The third [3,1]Pᵉ level of four electrons on a many-valley donor of charge 4, by projecting the repulsion

In an isotropic effective-mass model, four electrons with spin and valley labels are bound to a fixed charge Z = 4. In the continuum and in effective hartree, H = Σᵢ(pᵢ²/2 − 4/rᵢ) + Σᵢ<ⱼ 1/rᵢⱼ. The sector [3,1]Pᵉ has an orbital function of Young symmetry [3,1] (three electrons can share an orbital, but not four), L = 1 and even parity, with multiplets at E₁ ≤ E₂ ≤ …. Enclose E₃.

Bounds and ranges are rounded outwards (lower ends down, upper ends up), with the blocks' levels rounded down. The shares kept and each step's gap come from the printed numbers.

Without repulsion the orbitals lie at −8/n², and [3,1]Pᵉ begins with 1s²2p² at −20; 1s²2p3p (two levels) at −18.889; 1s²2p4p (two levels) at −18.5. So E₃ ≥ −18.889. As Z → ∞ the third level becomes 1s²2p3p. The hydrogenic Slater integrals of 1s²2p3p, in units of Z, are F⁰ = 5/8 for 1s²; F⁰ = 59/243, G¹ = 112/2187 for 1s2p; F⁰ = 1783/16384, G¹ = 891/65536 for 1s3p; F⁰ = 36697/390625, F² = 2022/78125, G⁰ = 96768/9765625, G² = 110592/9765625 for 2p3p.

For a projector P on pair functions, Cauchy–Schwarz gives 1/r₁₂ ≥ P(P r₁₂ P)⁻¹P (Bazley). With a single function this replaces ⟨1/r₁₂⟩ by 1/⟨r₁₂⟩. At Z = 4 the six pairs of 1s²2p3p [3,1]Pᵉ are:
pair | number | ⟨1/r₁₂⟩ | ⟨r₁₂⟩ | share kept
1s² [2]S | 1 | F⁰ = 2.500 | 0.5469 | 73%
1s2p [1,1]P° | 0.0797 | F⁰ − G¹/3 = 0.9029 | 1.345 | 82%
1s2p [2]P° | 1.9203 | F⁰ + G¹/3 = 1.039 | 1.277 | 75%
1s3p [1,1]P° | 1.0598 | F⁰ − G¹/3 = 0.4172 | 3.159 | 76%
1s3p [2]P° | 0.9402 | F⁰ + G¹/3 = 0.4534 | 3.146 | 70%
2p3p [1,1]Pᵉ | 0.8605 | F⁰ − F²/5 + G⁰ − G²/5 = 0.3856 | 3.367 | 77%
2p3p [2]Pᵉ | 0.1395 | F⁰ − F²/5 − G⁰ + G²/5 = 0.3245 | 3.447 | 89%
Summed over pairs, that keeps 4.32 of a repulsion of 5.81.

Let P cover all pairs from 1s, 2p–3p, so that an electron outside this set feels no repulsion. Lower all omitted orbitals of each l to the first of them, written for instance ≥3d (Fox). This comparison Hamiltonian splits into blocks. The inner block, with all four in the set, has 17 states, starting at −14.929, −14.503 and −14.373. The others have infinitely degenerate levels. Here are the lowest few, one for each symmetry of the core, which is named by its largest component:
1s² [2]S + ≥3d, ≥3d: −14.162 − 8/9 − 8/9 ≥ −15.940
1s²2p [2,1]P° + ≥4p: −14.721 − 8/16 ≥ −15.221
1s²2p [3]P° + ≥4p: −14.691 − 8/16 ≥ −15.191
The first undercuts −14.373, so E₃ ≥ −15.940.

Next we add hydrogenic shells or compact orbitals r^(l+j) exp(−8r), j = 0, 1, …, whose one-electron levels are also replaced by lower bounds. Compact (1,1) means one s and one p in all. At each step E₃ lies above the lesser of the two block columns, and below full CI in the same orbitals, all verified in interval arithmetic. Gaps are relative to 4.670, the best CI energy's rise above −18.889, and times leave out the integrals and the other moves.
step | added | states | inner block's third level | lowest other block | CI | gap | seconds | other moves tried, and their gaps
1 | 1s, 2p–3p | 17 | −14.373 | [2]S + ≥3d, ≥3d at −15.940 | −13.037 | 62% | 0.08 | –
2 | 4p–5p, 3d–4d, 4f | 1183 | −14.757 | [2,1]P° + ≥6p at −14.938 | −14.051 | 19% | 0.5 | –
3 | compact (1,1) | 2217 | −14.450 | [2,1]P° + ≥6p at −14.631 | −14.115 | 11% | 0.6 | 6p–7p: 17%
4 | compact (2,2,1) | 5871 | −14.323 | [2,1]P° + ≥6p at −14.506 | −14.180 | 7.0% | 1.3 | 6p–7p: 8.8%
5 | 6p–7p | 11184 | −14.328 | [2,1]P° + ≥8p at −14.407 | −14.188 | 4.7% | 2.1 | –
6 | compact (3,3,2,1) | 28009 | −14.284 | [2,1]P° + ≥8p at −14.363 | −14.211 | 3.3% | 5.4 | 8p–9p, 5d, 5f, 5g: 3.7%
7 | 8p | 35167 | −14.284 | [2]S + ≥5d, ≥5d at −14.343 | −14.211 | 2.8% | 10 | –
8 | compact (5,4,3,2) | 76554 | −14.265 | [2]S + ≥5d, ≥5d at −14.330 | −14.219 | 2.4% | 23 | –
Step 2 moves the limiting block's ≥3d to ≥5d for two electrons, worth 8(1/9 − 1/25 + 1/9 − 1/25) = 1.14, and the bound, now set by [2,1]P° + ≥6p, gains 1.002. Step 5 moves the limiting block's ≥6p to ≥8p, worth 8(1/36 − 1/64) = 0.0972, and the bound, now set by [2,1]P° + ≥8p, gains 0.099. The block [2]S + ≥5d, ≥5d still limits the last step. Further shells weren't added, within the limits set on the ladder. Thus −14.330 ≤ E₃ ≤ −14.219, from step 8.

These diagnostics are uncertified, and use unrounded values. The last CI state's repulsion of 3.52 comes mainly from the pair symmetries below. The fourth column is the share that the projection misses in each step's own CI state. The last is how far the third inner level, whichever state that then is, falls if this symmetry's repulsion is dropped.
symmetry | pairs | repulsion | missed at steps 1–8 | fall
[2]S | 1.00 | 2.19 | 26%, 26%, 6.3%, 2.8%, 2.8%, 1.9%, 1.9%, 1.5% | 2.31
[2]P° | 2.64 | 0.788 | 27%, 2.6%, 1.9%, 1.3%, 1.3%, 0.80%, 0.80%, 0.54% | 1.53
[1,1]P° | 1.35 | 0.438 | 4.1%, 2.0%, 1.4%, 0.87%, 0.99%, 0.60%, 0.61%, 0.32% | 0.988
[1,1]Pᵉ | 0.65 | 0.0600 | 7.0%, 0.90%, 0.88%, 0.86%, 0.75%, 0.70%, 0.71%, 0.66% | 0.0631
[2]Pᵉ | 0.35 | 0.0420 | 11%, 0.59%, 0.56%, 0.51%, 0.49%, 0.45%, 0.38%, 0.34% | 0.0740
In all 0.040 is missed, 84% of it in [2]S pairs, against a last gap of 0.111 that includes a drop of 0.065 to the block [2]S + ≥5d, ≥5d. Traces aside, the CI state (in brackets, the inner block's) has 1.998 (1.998) s, 2.001 (1.999) p and 0.002 (0.003) d electrons, and in unscreened orbitals it includes 16% (18%) 1s²2p4p, 16% (18%) 1s²2p5p, 16% (16%) 1s²3p4p and 14% (13%) 1s²2p6p.

A core with L = 0 and even parity can't couple with a free electron to Pᵉ. Separate bounds on the levels of three electrons put the start of the [3,1]Pᵉ continuum in [−14.19, −14.17]. So E₃ is bound by 0.02 to 0.16. Step 8's other eigenvalues put E₁ in [−14.414, −14.365] and E₂ in [−14.330, −14.250]. With the inner block's next level in place of its third, the best step gives only E₄ ≥ −14.330, which proves no gap above E₃.

Beyond first order, Δ = E₃ + (85/72)Z² − 1.45340Z lies in [−1.255, −1.143]. Projection and CI at other charges give:
Z = 6 (1s, 2p–6p, 3d–4d + 14 compact): E₃ in [−35.026, −34.922], Δ in [−1.247, −1.142]
Z = 10 (1s, 2p–7p, 3d + 14 compact): E₃ in [−104.901, −104.639], Δ in [−1.380, −1.117]